Boundary terms in a cluster bound for the t–J–V model on the Shastry–Sutherland lattice at n = 5/8

Spin-½ electrons move on an infinite two-dimensional lattice with sites A, B, C and D in each cell, and the operators c are projected so that no site is doubly occupied. Each cell's bonds, with the far end's cell offset in brackets, are of two types:
  α (sides): A–B, A–C, B–D, C–D, B–A(1,0), D–C(1,0), C–A(0,1), D–B(0,1), with t = 1, J = 0.4
  β (dimers): A–D, B–C(1,−1), with t = 2, J = 1.6
Each site has five bonds.

  H = Σ_bonds [−t T_ij + V n_i n_j + J(S_i·S_j − (1/4) n_i n_j)],

with T_ij = Σ_σ (c†_iσ c_jσ + h.c.), n_i = n_i↑ + n_i↓ and S_i the spin at i. Here V = 1. There are n = 5/8 electrons per site, or 5/2 per cell, and e is the ground-state energy per site.

Take the cluster A00 B00 C00 D00 B01 C10, with sites numbered 1 to 6 in that order. Sites are named by position, so B10 is site B of cell (1,0). Which equalities between the means of equivalent operators raise its lower bound on e most, starting from equal weights?

Bounds are rounded outwards (lower ones down, upper ones up). Gaps and percentages come from the printed numbers.

Averaging a ground state over the lattice's symmetries keeps its energy and gives equivalent terms equal means. All sites are equivalent. So if a cluster operator h has the same total coefficient, for each type of term, as one cell of H − μ Σ n_i, then 4e − 2.5μ = ⟨h⟩, which is at least the lowest level λ of h over all sectors of particle number and Sᶻ. Each bound has its own best μ, and a cluster's means refer to a mixture of the lowest states of h with the right density. The cluster has the bonds α 12 13 24 34 45 46, β 14 56. Equal weights give
  h = −(4/3)(T_12 + T_13 + T_24 + T_34 + T_45 + T_46) − 2(T_14 + T_56) + (8/15)(S_1·S_2 + S_1·S_3 + S_2·S_4 + S_3·S_4 + S_4·S_5 + S_4·S_6) + 1.2(n_1 n_2 + n_1 n_3 + n_2 n_4 + n_3 n_4 + n_4 n_5 + n_4 n_6) + 1.6(S_1·S_4 + S_5·S_6) + 0.6(n_1 n_4 + n_5 n_6) − μ[(2/3)(n_1 + n_2 + n_3 + n_4 + n_5 + n_6)],
and e ≥ −1.2971 at μ ≈ 2.54. The largest sector has 90 states. Some of the means that should agree are (uncertified)
  T_12 0.697, T_24 0.544, T_45 0.400;
  S_1·S_2 −0.136, S_2·S_4 −0.054, S_4·S_5 −0.048;
  n_1 n_2 0.188, n_2 n_4 0.168, n_4 n_5 0.272;
  T_14 0.479, T_56 0.336;
  S_1·S_4 −0.087, S_5·S_6 −0.491;
  n_1 n_4 0.161, n_5 n_6 0.655;
  n_1 0.486, n_2 0.618, n_4 0.383, n_5 0.823.

Upper bounds come from trial states. Uncorrelated sites, filled at random, have energy 105/128. A Fermi sea with one fixed spin direction on each site in a doubled cell (a net spin of 0.16 per site, densities that differ by up to 0.51 on equivalent sites) gives e ≤ −0.1916. Separate strips holding 13/15 of the bonds, in matrix-product states of bond dimension 120, give e ≤ −0.5878. A gap is the distance from a lower bound to −0.5878, relative to the energy 105/128 + 0.5878 ≈ 1.4081 gained over the uncorrelated sites.

If operators F and G are equivalent in the lattice, a multiple of F − G may be added to h, and the best one forces ⟨F⟩ = ⟨G⟩. Below, operators are averaged over the permutations generated by (5 6) and (2 3). We write S_ij = ½ c†_i σ c_j + h.c. (σ being the Pauli matrices). For the five types of operator whose means disagree most, among simple ones on up to three orbitals, imposing just the most violated relation gives
  n_5 n_6 − n_1 n_4, with mean 0.494: e ≥ −1.1652;
  n_5 − n_4, with mean 0.440: e ≥ −1.1334;
  S_1·S_4 − S_5·S_6, with mean 0.404: e ≥ −1.1520;
  T_12 − T_45, with mean 0.297: e ≥ −1.1954;
  n_2 T_13 − n_2 T_34, with mean 0.218: e ≥ −1.2387.
Each step below makes such trials and keeps the best, reoptimizing all coefficients. An arrow is a translation, and ~ another symmetry.
step | F | G | their sites | ⟨F⟩, ⟨G⟩ before | both after | lower bound | its rise as a share of the starting gap
1 | n_5 | n_4 | B01 ~ D00 | 0.823, 0.383 | 0.623 | −1.1334 | 23%
2 | T_56 | T_14 | B01 C10 ~ A00 D00 | 0.708, 0.516 | 0.583 | −1.0994 | 4.8%
3 | T_12 | T_24 | A00 B00 ~ B00 D00 | 0.610, 0.409 | 0.481 | −1.0535 | 6.5%
4 | S_4·S_56 | S_2·S_14 | D00 B01 C10 ~ B00 A00 D00 | −0.093, −0.241 | −0.166 | −1.0375 | 2.3%
5 | n_2 n_4 | n_1 n_2 | B00 D00 ~ A00 B00 | 0.395, 0.274 | 0.356 | −1.0173 | 2.8%
6 | S_2·S_4 | S_1·S_2 | B00 D00 ~ A00 B00 | −0.054, −0.127 | −0.072 | −1.0060 | 1.6%
7 | n_2 T_14 | n_4 T_56 | B00 A00 D00 ~ D00 B01 C10 | 0.502, 0.384 | 0.393 | −0.9870 | 2.7%
8 | T_12 | T_45 | A00 B00 ~ D00 B01 | 0.480, 0.381 | 0.440 | −0.9729 | 2.0%
9 | S_1·S_4 | S_5·S_6 | A00 D00 ~ B01 C10 | −0.177, −0.247 | −0.244 | −0.9597 | 1.9%
10 | n_1 n_2 n_4 | n_4 n_5 n_6 | A00 B00 D00 ~ D00 B01 C10 | 0.149, 0.131 | 0.147 | −0.9583 | 0.2%
11 | S_5·S_46 | S_4·S_12 | B01 D00 C10 ~ D00 A00 B00 | −0.192, −0.205 | −0.197 | −0.9543 | 0.6%
12 | S_2·S_13 | S_2·S_34 | B00 A00 C00 ~ B00 C00 D00 | −0.167, −0.174 | −0.179 | −0.9537 | 0.1%

At step 7 the largest mismatch, 0.122 between n_2 and n_1, would have gained 0.0085, against 0.0190 for the one kept. Steps 4, 7, 10, 11 and 12 bring in operators that h did not contain. Rounded to three decimals, the final certificate, at μ = 3.938, adds to h
  3.389(n_5 − n_4) + 3.196(T_56 − T_14) + 1.74(T_12 − T_24) − 0.691(S_4·S_56 − S_2·S_14) + 1.44(n_2 n_4 − n_1 n_2) + 2.558(S_2·S_4 − S_1·S_2) + 1.743(n_2 T_14 − n_4 T_56) + 0.856(T_12 − T_45) + 2.592(S_1·S_4 − S_5·S_6) + 1.134(n_1 n_2 n_4 − n_4 n_5 n_6) + 2.24(S_5·S_46 − S_4·S_12) + 0.527(S_2·S_13 − S_2·S_34).
With 0, 1, 2, … electrons the lowest levels are about 0.00, −10.98, −13.56, −13.660, −13.660, −13.659, −11.63. The proved minimum gives e ≥ [−13.6602 + 3.938 × 2.5]/4 = −0.9538. A separate certificate, not shown, has less rounded coefficients, and its own minimum over all particle numbers gives −0.9537.

Optimizing the weights of H's terms imposes 12 relations and gives −0.9633. Whole families add to that:
family | more relations | lower bound | share of that gap closed
+ n_k T_ij | 5 | −0.9530 | 2.7%
+ S_k·S_ij | 5 | −0.9535 | 2.6%
+ n_k n_i n_j | 2 | −0.9564 | 1.8%
+ n_k S_i·S_j | 5 | −0.9610 | 0.6%
+ the families on up to three orbitals together | 17 | −0.9525 | 2.9%
The single families' largest mismatches at the optimized weights are n_1 T_24 0.279 against n_5 T_46 0.259; S_5·S_46 −0.190 against S_4·S_12 −0.208; n_4 n_5 n_6 0.148 against n_1 n_2 n_4 0.142; n_2 S_1·S_4 −0.104 against n_4 S_5·S_6 −0.108.
The last row took 0.4 s from a warm start, and the twelve chosen relations reach 99.7% of its gain over their starting point.

The gap 0.3647 of the best bound splits among the terms of H by the difference of their uncertified means:
term | coefficient per site | mean in the bound | in the best trial state | part of the gap
T_ij on α bonds | −2 | 0.4328 | 0.2804 | 0.305
S_i·S_j on α bonds | 0.8 | −0.0525 | −0.0575 | −0.004
n_i n_j on α bonds | 1.8 | 0.3385 | 0.3624 | 0.043
T_ij on β bonds | −1 | 0.5504 | 0.5836 | −0.033
S_i·S_j on β bonds | 0.8 | −0.2609 | −0.1802 | 0.065
n_i n_j on β bonds | 0.3 | 0.3495 | 0.3144 | −0.011

Result: −0.9525 ≤ e ≤ −0.5878, a gap of 26%. The lower bound comes from adding the families on up to three orbitals together, by a separate certificate that is not shown. The best mean-field energy found, −0.1916, is too high by 0.3962 to 0.7609.